The transverse-field Ising model on an 8-site fragment of the body-centred cubic lattice, at Γ = 3

With Pauli matrices on 8 sites, H = C − Γ Σ Xᵢ and C = Σ J ZᵢZⱼ over 11 bonds:
J = 1 on 1–3, 1–4, 2–5, 2–6, 3–5, 3–7, 4–5, 4–6, 4–7, 5–8, 6–8
Bound the lowest energy E₀.

Bounds are rounded outwards (lower ones down, upper ones up), and the values g(b) are rounded down before they are summed. Errors come from the printed bounds.

C is least, −11, in 2 configurations, such as {1,5,6,7} down. So −11 − 8×3 = −35 ≤ E₀ ≤ −24, the energy with every X = 1. Give each site half of its bonds' energy, of size at most ½Σ|J|. Xᵢ anticommutes with that, so E₀ ≥ −4×√(3² + 1²) − 2×√(3² + 1.5²) − 2×√(3² + 2²) ≥ −26.569.

No off-diagonal element is positive, so E₀ ≥ min Hψ/ψ over configurations, for any ψ > 0 (Barta). Take ψ = r^(C/2) with r = 0.852. If flipping site i raises C by 2bᵢ, then Hψ/ψ = Σ g(bᵢ) with g(b) = −b/2 − 3×0.852ᵇ, which is at least −3.581 at b = 4, −3.356 at 3, −3.178 at 2, −3.056 at 1, −3 at 0, −3.022 at −1, −3.133 at −2, −3.351 at −3, −3.694 at −4. The worst configuration at each value of C:
C | configurations | down spins of the worst | Hψ/ψ
−11 | 2 | {1,5,6,7} | 2g(4) + 2g(3) + 4g(2) ≥ −26.586
−7 | 8 | {2,3,4} | g(4) + g(3) + 4g(2) + g(1) + g(−2) ≥ −25.838
−5 | 18 | {1,5,7} | g(4) + g(3) + 3g(2) + 2g(0) + g(−3) ≥ −25.822
−3 | 28 | {1,6,7} | g(3) + 3g(2) + g(1) + 2g(0) + g(−4) ≥ −25.64
−1 | 72 | {2,4} | g(4) + g(2) + g(1) + 3g(0) + g(−2) + g(−3) ≥ −25.299
1 | 72 | {2,3} | g(3) + g(2) + 3g(0) + g(−1) + g(−2) + g(−4) ≥ −25.383
3 | 28 | {1,7} | 2g(2) + g(1) + g(0) + 2g(−2) + g(−3) + g(−4) ≥ −25.723
5 | 18 | {3} | g(3) + 2g(0) + 3g(−2) + g(−3) + g(−4) ≥ −25.8
7 | 8 | {1} | g(2) + g(−1) + 4g(−2) + g(−3) + g(−4) ≥ −25.777
11 | 2 | {} | 4g(−2) + 2g(−3) + 2g(−4) ≥ −26.622
So Barta's bound is E₀ ≥ −26.622.

The eigenvector certifies −25.01594 ≤ E₀ ≤ −25.01593. It has mean X ≈ 0.95, and weight ≈ 0.060 on the 2 minima of C. Optimized Barta and Rayleigh bounds, with sizes counted after symmetry, and errors from that upper end relative to the 1.01593 that it gains below −24:
  log ψ ∝ C (1 parameter): −26.594 (155%) and −24.984 (3.1%)
  a weight per bond (4 parameters): −26.490 (145%) and −24.985 (3.0%)
  + ZᵢZⱼ at distance 2 (8 parameters): −25.291 (27%) and −25.0145 (0.14%)
  + all ZᵢZⱼ (10 parameters): −25.124 (11%) and −25.01561 (0.031%)
  + any function of each bᵢ (13 parameters): −25.055 (3.8%) and −25.01583 (<0.01%)
Minimizing ⟨H⟩ subject only to ⟨O†O⟩ ≥ 0 needs no enumeration. It gives −25.061 (4.4%; 33 moments) with O spanned by 1 and single Paulis, −25.061 (4.4%; 56 moments) with bond ZZ too and −25.01664 (0.070%; 229 moments, 0.1 s) with all bond strings.

The two simple lower bounds at other fields, each retuned:
Γ | anticommutation ≥ | r | Barta ≥ | E₀ ≤
0.25 | −11.20 | 0.453 | −11.28 | −11.09
1 | −13.74 | 0.676 | −13.87 | −12.59
10 | −80.82 | 0.9514 | −80.83 | −80.27